Classical spins with off-diagonal terms on the fcc lattice, with J₁ and Γ₁

The infinite fcc lattice consists of the integer points (x, y, z) with x + y + z even, with metric R² = x² + y² + z². Each site has a classical unit vector S in three dimensions, and each pair of class 1 has the energy J₁ S·S′ − Γ₁ n_αn_β(S_αS′_β + S_βS′_α). For the separation (x, y, z) from S to S′, n is the shortest integer vector along it, and α, β are the axes on which n is not zero.

class | R² | example | pairs per site
1 | 2 | (0,0,0) to (1,1,0) | 6

Bound the ground-state energy per site, E₀, for (J₁, Γ₁) = (6, −1), (−6, −5), (1, 1) and (−1, −3).

Decimal bounds are rounded outwards (lower ones down, upper ones up). Gaps come from the printed bounds.

The Luttinger–Tisza method relaxes |S| = 1 on every site to ⟨|S|²⟩ = 1 on average. The energy is then a quadratic form in Fourier modes, so E₀ ≥ min λ(k), where λ is the lowest eigenvalue of Λ = ½ Σ M e^(ik·r), summed over the separations r, with M the matrix of a bond S·MS′. Here k·r = ux + vy + wz. The nonzero upper entries are
Λ(x,x) = Λ(y,y) = Λ(z,z) = 2J₁(cos u cos v + cos u cos w + cos v cos w)
Λ(x,y) = 2Γ₁ sin u sin v
Λ(x,z) = 2Γ₁ sin u sin w
Λ(y,z) = 2Γ₁ sin v sin w

Symmetric points of the zone, with some exact eigenvalues, are:
k₁ = (0°, 0°, 0°): 6J₁ (×3)
k₂ = (180°, 0°, 0°): −2J₁ (×3)
k₃ = (180°, 90°, 0°): −2J₁ (×3)
k₄ = (90°, 90°, 90°): −2Γ₁ (×2), 4Γ₁

For (6, −1), the largest singular value of M is 7 in class 1, so term by term E₀ ≥ −6·7 = −42.
In floating point, λ = 36, −12, −12, −4 at the symmetric points. The least found is −86/7, at k = (180°, 31°, 31°). A grid of N steps along each reciprocal period misses at most B(2π/N)²/8, where B sums bounds on Λ's second derivatives in those phases. With B = 60, the grids N = 8, 64, 8192 (refined only where needed, in interval arithmetic) have the least λ = −12, −12.2850, −86/7, and so prove E₀ ≥ −16.7, −12.358, −12.2858, in 5 s. The eigenvector there is linearly polarized.
Coplanar spins, optimized in the 7-site cell with periods (1,0,1), (0,2,0), (3,1,−4) (directions not listed), have energies per site, coupling by coupling, of (−11.8761, −0.2000) and E ≤ −12.0761. Coplanar spins at azimuth k·r on the site at r, with k = (180°, 22.6°, 22.6°), all at polar angle 90° (as whenever none is given), turning right-handedly about (0,1,−1) and averaged over a common phase, have energies (−11.9292, −0.1477) and E ≤ −12.0769. So −12.2858 ≤ E₀ ≤ −12.0769. Relative to the size of the upper bound, the gaps were 248% (terms) and 1.7% (Luttinger–Tisza).

For (−6, −5), the largest singular value of M is 11 in class 1, so term by term E₀ ≥ −6·11 = −66.
Here λ = −36, 12, 12, −20 at the symmetric points. The least found is −36, at k₁. With B = 84, the grids N = 8, 64, 8192 each have the least λ = −36, and so prove E₀ ≥ −42.5, −36.11, −36.0001, in 0.1 s.
Parallel spins along (0,1,0) have energies (−36, 0) and E = −36. So −36.0001 ≤ E₀ ≤ −36. The gaps were 83% (terms) and 0.00028% (Luttinger–Tisza, all from the grid and rounding).

For (1, 1), the largest singular value of M is 2 in class 1, so term by term E₀ ≥ −6·2 = −12.
Here λ = 6, −2, −2, −2 at the symmetric points. The least found is −3, at k = (120°, 120°, 0°). With B = 15, the grids N = 8, 64, 8192 have the least λ = −2.8284, −2.9967, −3.0000, and so prove E₀ ≥ −3.99, −3.015, −3.0001, in 1 s. The eigenvector there is linearly polarized.
Noncoplanar spins, optimized in the 27-site cell with periods (3,3,0), (3,0,3), (0,3,3) (directions not listed), have energies (−1.49438, −1.47548) and E ≤ −2.9698. So −3.0001 ≤ E₀ ≤ −2.9698. The gaps were 304% (terms) and 1.0% (Luttinger–Tisza).

For (−1, −3), the largest singular value of M is 4 in class 1, so term by term E₀ ≥ −6·4 = −24.
Here λ = −6, 2, 2, −12 at the symmetric points. The least found is −12, at k₄. With B = 27, the grids N = 8, 64, 8192 each have the least λ = −12, and so prove E₀ ≥ −14.1, −12.033, −12.0001, in 0.2 s.
Collinear spins with periods (1,0,1), (0,1,1), (1,1,−2), pointing along [1,1,−1] at (0,0,0); [−1,−1,1] at (2,0,0), have energies (0, −12) and E = −12. So −12.0001 ≤ E₀ ≤ −12. The gaps were 100% (terms) and 0.00083% (Luttinger–Tisza, all from the grid and rounding).